Ternary alloy on the triangular lattice: how to share the energy among clusters

The infinite triangular lattice consists of the integer points (x, y), with metric R² = x² + xy + y². Each site holds an atom X, Y or Z. An X or Y has the energy −μ, and a pair of them has V, labelled by its symmetry class and species. Z has no energy.

class | R² | example | pairs per site
1 | 1 | (0,0) to (1,0) | 3

Bound the ground-state energy per site, E₀, for (V₁_XX, V₁_YY, V₁_XY, μ_X, μ_Y) = (5, 5, 1, 9, 7), (3, 3, 3, 7, 12) and (5, 5, 2, 4, 7).

With θ and P the fractions of sites and of ordered pairs that hold those species, the energy per site is E = 3V₁_XX P₁_XX + 3V₁_YY P₁_YY + 6V₁_XY P₁_XY − μ_X θ_X − μ_Y θ_Y. If a cluster's energy ε averages to E over its symmetry images, then E₀ ≥ min ε. Equal shares divide each coefficient by the number of such terms in the cluster. Optimized shares, from a linear program, move weight between terms that are congruent under the lattice's symmetries. Consistent marginals also allow differences of congruent products that are not in H, which average to zero too. Every bound is checked exactly on all states. The clusters need not be nested, and a site's letter also stands for its value.

sites | cluster | terms in θ_X, θ_Y, P₁_XX, P₁_YY, P₁_XY | states up to symmetry
3 | a (0,0), b (1,0), c (0,1) | 3, 3, 3, 3, 6 | 10
4 | a (0,0), b (1,0), c (0,1), d (1,1) | 4, 4, 5, 5, 10 | 36
5 | a (0,−1), b (−1,0), c (0,0), d (1,0), e (0,1) | 5, 5, 6, 6, 12 | 81
7 | a (1,0), b (2,0), c (0,1), d (1,1), e (2,1), f (0,2), g (1,2) | 7, 7, 12, 12, 24 | 276

The 3-site cluster can be checked by hand. The table below lists its states up to symmetry, with their sums of the terms in θ_X, θ_Y, P₁_XX, P₁_YY, P₁_XY, and their energies.
For (5, 5, 1, 9, 7), equal shares for (θ_X, θ_Y, P₁_XX, P₁_YY, P₁_XY) are (−3, −7/3, 5, 5, 1), which gives ε₁ ≥ −13/3.
For (3, 3, 3, 7, 12), equal shares are (−7/3, −4, 3, 3, 3), which gives ε₂ ≥ −5.
For (5, 5, 2, 4, 7), equal shares are (−4/3, −7/3, 5, 5, 2), which gives ε₃ ≥ −7/3.

abc | sums of its terms | 3ε₁ | 3ε₂ | 3ε₃
ZZZ | 0, 0, 0, 0, 0 | 0 | 0 | 0
ZZX | 1, 0, 0, 0, 0 | −9 | −7 | −4
ZZY | 0, 1, 0, 0, 0 | −7 | −12 | −7
ZXX | 2, 0, 1, 0, 0 | −3 | −5 | 7
ZXY | 1, 1, 0, 0, 1 | −13 | −10 | −5
ZYY | 0, 2, 0, 1, 0 | 1 | −15 | 1
XXX | 3, 0, 3, 0, 0 | 18 | 6 | 33
XXY | 2, 1, 1, 0, 2 | −4 | 1 | 12
XYY | 1, 2, 0, 1, 2 | −2 | −4 | 9
YYY | 0, 3, 0, 3, 0 | 24 | −9 | 24

For (5, 5, 1, 9, 7), take species Y where x − y ≡ 0 mod 3; species X for 2; otherwise species Z (3-site √3×√3 cell). Its moments (θ_X, θ_Y, P₁_XX, P₁_YY, P₁_XY) are (1/3, 1/3, 0, 0, 1/6), so E₀ ≤ −13/3. The table gives a lowest state of each cluster under equal shares, and its lower bounds. Gaps, in brackets, are relative to the ordering energy (a uniformly random configuration’s energy minus this one’s), −4/3 + 13/3 = 3. Consistent marginals gain nothing over optimized shares on these clusters. An entry “same” repeats the bound to its left.

sites | lowest state | equal | optimized
3 | ZXY | −13/3 | same
4 | XZYX | −101/20 (24%) | −13/3
5 | XYZXY | −27/5 (36%) | −13/3
7 | XYYZXXY | −75/14 (34%) | −13/3

So E₀ = −13/3. On 4 sites equal shares pick XZYX, which, averaged over the cluster's symmetries, gives ⟨bˣ⟩ = 0 but ⟨aˣ⟩ = 1 (aˣ is 1 if a holds X, and otherwise 0), although these are congruent.

For (3, 3, 3, 7, 12), take species Z where x − y ≡ 0 mod 3; otherwise species Y (3-site √3×√3 cell). Its moments are (0, 2/3, 0, 1/3, 0), so E₀ ≤ −5. Gaps, in brackets, are relative to the ordering energy, −7/3 + 5 = 8/3. Consistent marginals gain nothing over optimized shares on these clusters.

sites | lowest state | equal | optimized
3 | ZYY | −5 | same
4 | YZZY | −6 (38%) | −5
5 | YYZYY | −33/5 (60%) | −5
7 | YYYZYYY | −81/14 (29%) | −5

So E₀ = −5. On 4 sites equal shares pick YZZY, which gives ⟨bʸ⟩ = 0 but ⟨aʸ⟩ = 1.

For (5, 5, 2, 4, 7), take species Y where x − y ≡ 0 mod 3; otherwise species Z (3-site √3×√3 cell). Its moments are (0, 1/3, 0, 0, 0), so E₀ ≤ −7/3. Gaps, in brackets, are relative to the ordering energy, 1 + 7/3 = 10/3. Consistent marginals gain nothing over optimized shares on these clusters.

sites | lowest state | equal | optimized
3 | ZZY | −7/3 | same
4 | YZZY | −7/2 (35%) | −7/3
5 | ZYZZY | −14/5 (14%) | −7/3
7 | ZYYZZZY | −3 (20%) | −7/3

So E₀ = −7/3.

The linear programs for the two largest clusters took 0.07 s on 5 sites and 0.1 s on 7 sites.